Ground-state phase diagram of the hard-core lattice gas on the star lattice

The infinite star lattice has sites (0,−5), (−5,0), (5,0), (3,1), (1,3), (0,5), repeated with periods (4,4) and (−4,8), with metric R² = x² + xy + y². Each site has an occupation n = 0 or 1, and H = Σ V nᵢnⱼ − Σ μ nᵢ, counting each pair once, with couplings labelled by symmetry class. No two particles may form a pair of class 1, 2 or 3.

class | R² | example | pairs per site
1 | 3 | (5,0) to (3,1) | 1
2 | 4 | (3,1) to (1,3) | 1/2
3 | 13 | (5,0) to (1,3) | 2
5 | 27 | (7,0) to (1,3) | 1
6 | 28 | (5,0) to (−1,4) | 1

Bound the ground-state energy per site, E₀, for all real V₅, V₆ and μ.

With spatial averages θ = ⟨n⟩ and P = ⟨nᵢnⱼ⟩, the energy per site is E = −μθ + V₅P₅ + V₆P₆. An inequality that holds in every state of a small cluster can be averaged over all the cluster's symmetry images. That makes it a linear constraint on these moments in any configuration, periodic or not. Below, a, b, c, … are the values on a cluster's sites, in order, and brackets give the classes of their pairs.

On the pair a (7,0), b (1,3) [in class 5], L₁ = ⟨b(1−a)⟩ = θ − P₅ ≥ 0.
On the 5-site cluster a (3,1), b (−3,4), c (−5,0), d (1,−4), e (4,−1) [ea excluded; ab, de in class 5; bc, cd in 6], one of a = b, b = c, c = d, d = e, e ≠ a must fail. Their failure rates obey 2(2θ − 2P₅) + 2(2θ − 2P₆) + (1 − 2θ) ≥ 1, or L₂ = 3θ − 2P₅ − 2P₆ ≥ 0.
On a (1,−4), b (4,−1), c (0,5), d (−4,3), e (−5,0) [de excluded; ab in 5; bc, cd, ea in 6], one of a = b, b = c, c = d, d ≠ e, e = a must fail. Their failure rates obey (2θ − 2P₅) + 3(2θ − 2P₆) + (1 − 2θ) ≥ 1, or L₃ = 3θ − P₅ − 3P₆ ≥ 0.
On a (4,−1), b (5,0), c (7,0), d (3,1), e (1,3) [ab, ac, ad, ae, bc, bd, be, cd, de excluded; ce in 5], the integer N = a+b+c+d+e has ⟨N⟩ = 5θ and ⟨N²⟩ = 5θ + 2P₅, so (N−1)(N−2) ≥ 0 gives L₄ = 1 − 5θ + P₅ ≥ 0.
On a (4,−3), b (4,−1), c (5,0), d (7,0), e (3,1), f (1,3) [ab, ac, ae, bc, bd, be, bf, cd, ce, cf, de, ef excluded; ad, af, df in 5], N = a+b+c+d+e+f has ⟨N⟩ = 6θ and ⟨N²⟩ = 6θ + 6P₅, so (N−1)(N−2) ≥ 0 gives L₅ = 1 − 6θ + 3P₅ ≥ 0.
On a (4,−3), b (4,−1), c (5,0), d (−4,1), e (3,1), f (−4,3), g (1,3), k (−3,4), l (−1,4), m (−5,5), o (0,5), add these lines, whose means follow the arrows:
  2o + a + d + g + l − (c + m) − 2(e + k) → 0
  2ek − (ag + dl) → 0, in class 5
  −2(cl + gm) − 4(bo + fo) → −12P₆
  co + mo − (bl + fg) → 0, in a further class 4, with R² = 25
  ck + em − (ao + do) → 0, in a further class 8, with R² = 48
  4bf − 4ad → 0, in a further class 8′, with R² = 48
Over 57 allowed states the least sum is −2, so L₆ = 1 − 6P₆ ≥ 0.
On a cluster of 13 sites, optimized weights (not listed), checked on all 136 allowed states, give L₇ = 1 + 18θ − 18P₅ − 12P₆ ≥ 0.
On a (1,−4), b (3,−4), c (−1,−3), d (4,−3), e (−3,−1), f (4,−1), g (5,0), k (−4,1), l (3,1), m (−4,3), o (1,3), p (−3,4), r (−1,4), s (−5,5), t (0,5), add:
  −(o + r) − 2(a + c + d + f + k + m) − 3(g + s) − 5(l + p) − 6t → −36θ
  −2(bg + es) − 4(gr + os) → −12P₆
  3(gt + st) + 2(ak + cd) − 5(fr + mo) → 0, in class 4
  2(al + am + bk + cf + cp + de) − (fp + lm) − 5(dr + ko) → 0, in a further class 7, with R² = 39
Over 220 allowed states the least sum is −10, so L₈ = 5 − 18θ − 6P₆ ≥ 0.

These, with the obvious P₅ ≥ 0 and P₆ ≥ 0, enclose a polytope with 9 vertices. As E is linear, its least value at a vertex bounds E₀ from below.

vertex | k with Lₖ = 0 | θ | P₅ | P₆ | E
I | 5 | 1/6 | 0 | 0 | −μ/6
II | 1, 2, 3 | 0 | 0 | 0 | 0
III | 3, 5, 6 | 1/6 | 0 | 1/6 | (V₆ − μ)/6
IV | 4, 5, 6, 8 | 2/9 | 1/9 | 1/6 | (2V₅ + 3V₆ − 4μ)/18
V | 1, 4, 7, 8 | 1/4 | 1/4 | 1/12 | (3V₅ + V₆ − 3μ)/12
VI | 1, 4 | 1/4 | 1/4 | 0 | (V₅ − μ)/4
VII | 2, 3, 6, 7, 8 | 2/9 | 1/6 | 1/6 | (3V₅ + 3V₆ − 4μ)/18
VIII | 1, 2, 7 | 1/6 | 1/6 | 1/12 | (2V₅ + V₆ − 2μ)/12
IX | 4, 5 | 2/9 | 1/9 | 0 | (V₅ − 2μ)/9

Periodic structures realize these:
I: particles only where 2x + y ≡ 4 mod 6 (6-site cell).
II: the empty lattice.
III: particles only where x − y ≡ 2 mod 8 (12-site cell).
IV: particles only where 8x + y ≡ 1, 11 mod 18 (18-site cell).
V: particles only where 4x − y ≡ 1, 5, 19, 23, 28, 44 mod 48 (24-site cell).
VI: particles only at (−1,−3), (4,−3), (7,0), (−4,3), (1,3), (1,8), with periods (8,8), (−8,16) (24-site cell).
VII: particles only at (0,−5), (4,−3), (−8,−1), (7,0), (−4,1), (1,3), (9,4), (−1,9), with periods (16,−8), (4,16) (36-site cell).
VIII: particles only at (4,−3), (−8,−1), (7,0), (1,3), (9,4), (−1,9), with periods (16,−8), (4,16) (36-site cell).
IX: particles only at (8,−9), (0,−7), (3,−4), (7,0), (17,0), (−9,1), (−4,1), (1,3), (7,5), (−7,7), (1,8), (0,19), with periods (12,12), (−12,24) (54-site cell).

As all 9 are realized, the bound is always exact. A realized vertex is a ground state wherever no adjacent vertex (in brackets) is lower, for example:
III: V₆ ≤ 0 (I), μ ≥ V₆ (II), 2V₅ ≥ μ (IV), 3V₅ ≥ μ (VII).
IV: μ ≥ 2V₅ (III), 5V₅ ≥ 3V₆ + μ (V), V₅ ≥ 0 (VII), V₆ ≤ 0 (IX).
V: 3V₆ + μ ≥ 5V₅ (IV), V₆ ≤ 0 (VI), 3V₆ + μ ≥ 3V₅ (VII), μ ≥ V₅ (VIII).
VI: μ ≥ V₅ (II), V₆ ≥ 0 (V), μ ≥ 5V₅ (IX).
VII: 4μ ≥ 3V₅ + 3V₆ (II), μ ≥ 3V₅ (III), V₅ ≤ 0 (IV), 3V₅ ≥ 3V₆ + μ (V), 2μ ≥ 3V₆ (VIII).
VIII: 2μ ≥ 2V₅ + V₆ (II), V₅ ≥ μ (V), 3V₆ ≥ 2μ (VII).
IX: μ ≥ 2V₅ (I), V₆ ≥ 0 (IV), 5V₅ ≥ μ (VI).

The last table starts from the box in which each moment has its own range, and admits the Lₖ by cluster size. It counts the region's vertices and those that a structure realizes. The searches whose results were kept took 0.3 s, with candidate clusters and inequalities already listed.

inequalities | vertices | realized | relative volume
none | 8 | 1 | 392
up to 2 sites | 6 | 1 | 196
up to 5 sites | 6 | 2 | 1.16
up to 6 sites | 8 | 5 | 1.024
up to 11 sites | 9 | 7 | 1.019
up to 13 sites | 10 | 9 | 1.004
up to 15 sites | 9 | 9 | 1.000